12 + 7 unequal charges on the sphere S² with the long-range repulsion −r

19 classical particles lie on the unit sphere in ℝ³: 12 of kind A with charge q = 1 and 7 of kind B with charge q = 2. A pair at chord distance r has the energy qq′ times −r. Enclose the lowest total energy E₀.

Bounds are rounded outwards (lower ones down, upper ones up). Unless stated otherwise, gaps come from the printed bounds, and shares of the gap are rounded so that they add up.

With t = x·y = 1 − r²/2, two unit charges have f(t) = −(2 − 2t)^(1/2). The zonal polynomials of S² are P₁ = t, P₂ = (3t² − 1)/2, P₃ = (5t³ − 3t)/2, P₄ = (35t⁴ − 30t² + 3)/8, … By the addition theorem, Σ_ij z_i z_j P_k(t_ij) ≥ 0 for any weights z.

First take z = q. Then any h = Σ c_k P_k ≤ f with c₁, c₂, … ≥ 0 gives E₀ ≥ [676c₀ − 40h(1)]/2, as Σq = 26 and Σq² = 40. That is the Delsarte–Yudin problem for M = 169/10 ≈ 16.9 equal particles. If their low multipoles vanished, a particle's partners would have Σ t^j = M⟨t^j⟩ − 1, with the uniform average ⟨t^j⟩, that is −1, 4.6333, −1, 2.38, −1, 1.4143, … The best h of degree m touches f at the nodes t of their Gauss or Radau rule, with weights w, and proves 20 Σ w f. The table uses the unrounded t and w.
m | t (w) | f(t) | lower bound
1 | −0.063 (15.9) | −1.458 | −463.7
2 | −1 (3.92), 0.244 (11.98) | −2.000, −1.230 | −451.47
3 | −0.614 (7.73), 0.459 (8.17) | −1.797, −1.040 | −447.80
4 | −1 (1.67), −0.366 (7.79), 0.546 (6.44) | −2.000, −1.653, −0.9528 | −446.976
5 | −0.815 (3.87), −0.157 (6.63), 0.593 (5.4) | −1.905, −1.521, −0.9026 | −446.729
6 | −1 (0.5), −0.747 (3.86), −0.121 (6.27), 0.598 (5.27) | −2.000, −1.869, −1.498, −0.8970 | −446.712

A single h touches f at the same t for all pairs, whatever their charges. Instead give pairs of the kinds a and b their own h_ab = c_ab + Σ G_k[a, b] P_k ≤ f. If the matrices G_k are positive semidefinite, each multipole term T_k = ½ Σ_ij q_i q_j G_k[a_i, a_j] P_k(t_ij) is nonnegative, and E is a constant plus Σ_pairs qq′(f − h_ab) + Σ T_k. A certificate of degree 4, checked in interval arithmetic, is
h_AA = −1.341971 + 0.78171 P₁ + 0.16255 P₂ + 0.05748 P₃ + 0.01861 P₄
h_AB = −1.343223 + 0.77513 P₁ + 0.15465 P₂ + 0.04905 P₃ + 0.01274 P₄
h_BB = −1.345223 + 0.76861 P₁ + 0.14714 P₂ + 0.04204 P₃ + 0.00873 P₄
The G_k pass an exact positivity test, with determinants 3.6×10⁻⁶, 9.8×10⁻⁷, 1.1×10⁻⁵, 1.6×10⁻⁷. The constant is qq′c_ab for each pair, less ½q² Σ_k G_k[a, a] for each particle:
E₀ ≥ 66 × (−1.341971) + 168 × (−1.343223) + 84 × (−1.345223) − 6 × 1.02035 − 14 × 0.96652 = −446.883662.

Semidefinite programs give the best certificates. The middle columns are the dual optimum's nearest shell with at least 0.05 partners, as t (partners), and are uncertified.
degree | A around A | A around B | B around B | lower bound | seconds
1 | −0.016 (11) | −0.06 (12) | −0.105 (6) | −463.6 | 0.08
2 | 0.31 (8.85) | 0.247 (8.52) | 0.181 (4.82) | −451.41 | 0.1
4 | 0.645 (5.42) | 0.542 (3.74) | 0.441 (3.36) | −446.883 | 0.2
5 | 0.716 (4.13) | 0.581 (3.25) | 0.46 (3.11) | −446.6072 | 0.3
7 | 0.735 (4.09) | 0.609 (2.18) | 0.467 (3.62) | −446.5441 | 0.4
12 | 0.739 (4.21) | 0.607 (1.84) | 0.479 (3.7) | −446.5344 | 0.7
20 | 0.739 (4.2) | 0.608 (1.84) | 0.478 (3.7) | −446.5343 | 0.98

The best of 800 numerical descents (point group C2) has its nearest pairs in these ranges (up to four in a row).
pairs | t (partners) | energy of all such pairs
A around A | 0.76 to 0.72 (2.33), 0.63 (0.17), 0.23 to 0.15 (1.33), 0.04 to −0.01 (1.33) | −93.46841
A around B | 0.65 to 0.59 (4.29), 0.09 to 0.07 (1.14), 0.01 to −0.07 (2.57), −0.14 (0.29) | −227.75170
B around B | 0.49 to 0.46 (1.71), 0.02 (0.29), −0.1 to −0.13 (1.14), −0.26 (0.57) | −125.29306
So −446.5343 ≤ E₀ ≤ −446.5131. Relative to the correlation energy (the 22.51 saved over random positions), the gap is 0.88% with a single h of degree 6, and with matrices 76% at degree 1, 22% at 2, 1.6% at 4, 0.42% at 5, 0.14% at 7, 0.095% at 12 and 0.094% at 20.

From unrounded values, the last gap comes from T₃ (32%), f − h on AA pairs (20%), f − h on BB pairs (15%), f − h on AB pairs (10%) and other terms, each no larger (23% in all). In the degree-20 certificate, the top eigenvectors of G₁, G₂, …, times the charges, weight a B 1.98, 1.86, 1.63, 1.28, 0.77 times as much as an A, against the charge ratio 2.